Bounds on ground-state correlations in the spinless t–V model on a chain with triangles, four-rings, pentagons and four sites per cell at n = 1/2

Spinless fermions move on an infinite one-dimensional lattice with sites A, B, C and D in each cell. Each cell's bonds, with the far end's cell offset in brackets, are of five types:
  α: A–B, B–C
  β: A–C
  γ: A–D, C–D
  δ: B–B(1)
  ζ: C–D(1), D–A(1)
Each site has four bonds.

  H = Σ_bonds [−t T_ij + V q_i q_j],

with T_ij = c†_i c_j + h.c. and q_i = n_i − ½. Here t = 1 and V = −0.5. There are n = 1/2 fermions per site, or 2 per cell, and e is the ground-state energy per site. What can be proved about ⟨q(A0) q(D0)⟩ and ⟨T(A0,B0)⟩ and about other local means, in any ground state averaged over the translations and point symmetries of H? Sites are named by position, so B1 is site B of cell 1.

Bounds and proved ranges are rounded outwards (lower ends down, upper ends up). Percentages and ratios come from the printed numbers.

The state's expectation values (moments) have the given density, and obey four more kinds of constraint. Minimizing and maximizing a mean over all symmetric moments that do so is a semidefinite program, whose dual certifies the range.

Positivity: ⟨O†O⟩ ≥ 0 for every O on one bond, and for all linear combinations of the following. Operators are taken from windows: those of radius 0 to 2, counted in bonds, around the sites A0 B0 C0 hold 3, 8 and 16 sites. The largest supplies c_i. That of radius 1 supplies n_i; c†_i c_j; c_i c_j; q_i c_j; q_i c_l. Here a pair i, j is a bond; l is two bonds from i. Adjoints are included. Positivity is also imposed for all O on the sites A0 B0 C0 D0 A1 and A0 B0 C0 D0 B1. These involve 634 moments and give e ≥ −0.8422.

Energy: a ground state lies below every trial state. Uncorrelated sites, filled at random, have energy 0. A Hartree–Fock state with about equal densities on equivalent sites gives e ≤ −0.8207. Matrix-product states of bond dimension 16 and 40 give e ≤ −0.8219 and −0.8238. So the moments' energy is held below −0.8238.

Stationarity: ⟨[H, O]⟩ = 0 for every number-conserving O. A search among O of low degree gave 13 independent equations with no new moments, raising the bound to −0.8421. Examples follow.
O = c†_i c_j − h.c., with i = D1, j = A1, gives after merging equivalent terms
  −2⟨q(A1)⟩ + 2⟨q(D1)⟩ − ⟨T(A1,C1)⟩ + ⟨T(A1,D1)⟩ + ⟨T(B1,D1)⟩ − ⟨T(A1,A2)⟩ − ⟨T(C0,A1)⟩ + ⟨T(D0,D1)⟩ + 0.5⟨q(B1) T(A1,D1)⟩ − 0.5⟨q(A2) T(A1,D1)⟩ − 0.5⟨q(C0) T(A1,D1)⟩ + 0.5⟨q(D0) T(A1,D1)⟩ = 0.
From the best trial state's unrounded means these terms are about 0.116, 0.208, −0.488, 0.339, −0.200, 0.142, −0.006, −0.178, 0.022, −0.006, 0.011 and 0.040, which cancel to three decimals. Without stationarity, the moments found at the lowest and highest ⟨q(A0) q(D0)⟩ make it 0.16 and −0.12.
O = c†_i c_j − h.c., with i = D1, j = C0, gives after merging equivalent terms
  −2⟨q(A0)⟩ + 2⟨q(D0)⟩ + ⟨T(A0,D1)⟩ + ⟨T(B0,D1)⟩ − ⟨T(C0,A1)⟩ − ⟨T(C0,C1)⟩ + ⟨T(D0,D1)⟩ − ⟨T(C0,A2)⟩ + 0.5⟨q(A0) T(C0,D1)⟩ + 0.5⟨q(B0) T(C0,D1)⟩ + 0.5⟨q(D0) T(C0,D1)⟩ − 0.5⟨q(A1) T(C0,D1)⟩ − 0.5⟨q(C1) T(C0,D1)⟩ − 0.5⟨q(C0) T(D1,A2)⟩ = 0.
From the best trial state's unrounded means these terms are about 0.11574, 0.20834, −0.13361, −0.08710, −0.00576, 0.14154, −0.17763, −0.17445, 0.00308, 0.01230, 0.04171, 0.01543, 0.00400 and 0.03643, with sum 0.00002. Without stationarity, the moments found at the lowest and highest ⟨q(A0) q(D0)⟩ make it 0.11 and −0.04.
O = c†_i c_j − h.c., with i = B1, j = A1, gives after merging equivalent terms
  −2⟨q(A1)⟩ + 2⟨q(B1)⟩ + ⟨T(A1,B1)⟩ − ⟨T(A1,C1)⟩ + ⟨T(B1,D1)⟩ − ⟨T(A1,B2)⟩ − ⟨T(B0,A1)⟩ + ⟨T(D0,B1)⟩ + 0.5⟨q(D1) T(A1,B1)⟩ − 0.5⟨q(B2) T(A1,B1)⟩ − 0.5⟨q(B0) T(A1,B1)⟩ + 0.5⟨q(D0) T(A1,B1)⟩ = 0.
From the best trial state's unrounded means these terms are about 0.11574, 0.02314, 0.43408, −0.48763, −0.19993, −0.05328, 0.20504, −0.08710, 0.03734, 0.00348, −0.02533 and 0.03443, with sum −0.00002. Without stationarity, the moments found at the lowest and highest ⟨q(A0) q(D0)⟩ make it 0.11 and −0.004.

Stability: the state is a ground state of H − μN for some chemical potential μ, so ⟨O†[H − μN, O]⟩ ≥ 0. This is imposed for linear combinations of one-site operators from the window of radius 1. Since μ is unknown, they have to conserve N. For Hermitian O it is the sum rule ⟨[O, [H, O]]⟩ ≥ 0:
  O = q(A1) gives ⟨T(A1,B1)⟩ + ⟨T(A1,C1)⟩ + ⟨T(A1,D1)⟩ + ⟨T(D0,A1)⟩ ≥ 0.

The table has the proved ranges as constraints are added, and then as some are weakened again.
constraints | ⟨q(A0) q(D0)⟩ | ⟨T(A0,B0)⟩ | seconds
single bonds and energy | −0.250 to 0.250 | −0.882 to 1.000 | 0.1
positivity and energy | −0.068 to 0.044 | 0.264 to 0.530 | 2
+ stationarity | −0.063 to 0.035 | 0.335 to 0.477 | 2
+ stability | −0.063 to 0.035 | 0.335 to 0.477 | 2
no energy ceiling | −0.245 to 0.250 | −0.139 to 0.559 | 2
no energy ceiling and no stability | −0.245 to 0.250 | −0.594 to 0.559 | 2
For ⟨q(A0) q(D0)⟩, stationarity narrows the range by 13%. With no ceiling it is 5.1 times as wide. For ⟨T(A0,B0)⟩, stationarity narrows the range by 47%. With no ceiling it is 4.9 times as wide, and there stability cuts 39% of the range.

With all constraints, the proved ranges are these, beside uncertified values.
mean | bonds apart | proved range | best trial state | mean field
⟨q(D0)⟩ | 0 | −0.041 to 0.148 | 0.104 | 0.107
⟨q(B0)⟩ | 0 | −0.058 to 0.112 | 0.012 | 0.012
⟨q(A0)⟩ | 0 | −0.087 to 0.011 | −0.058 | −0.060
⟨T(A0,B0)⟩ | 1 | 0.335 to 0.477 | 0.434 | 0.436
⟨T(B0,B1)⟩ | 1 | 0.377 to 0.539 | 0.462 | 0.464
⟨T(C0,D1)⟩ | 1 | 0.426 to 0.576 | 0.489 | 0.490
⟨T(A0,D0)⟩ | 1 | 0.275 to 0.397 | 0.339 | 0.340
⟨T(A0,C0)⟩ | 1 | 0.327 to 0.591 | 0.488 | 0.492
⟨T(A0,D1)⟩ | 2 | −0.254 to −0.033 | −0.134 | −0.134
⟨T(B0,D1)⟩ | 2 | −0.159 to −0.006 | −0.087 | −0.088
⟨q(A0) q(D0)⟩ | 1 | −0.063 to 0.035 | −0.028 | −0.035
⟨q(B0) q(B1)⟩ | 1 | −0.106 to 0.020 | −0.045 | −0.054
⟨q(A0) q(C0)⟩ | 1 | −0.096 to 0.018 | −0.052 | −0.057
⟨q(A0) q(B0)⟩ | 1 | −0.075 to 0.016 | −0.043 | −0.048
⟨q(C0) q(D1)⟩ | 1 | −0.101 to 0.001 | −0.059 | −0.066
⟨q(C0) q(B1)⟩ | 2 | −0.074 to 0.049 | −0.014 | −0.011

The ranges prove, for instance, ⟨T(C0,D1)⟩ > ⟨T(A0,D0)⟩. They exclude none of the mean-field values. The energy itself is known to 2.2% of the 0.8238 gained over the uncorrelated sites: −0.8421 ≤ e ≤ −0.8238.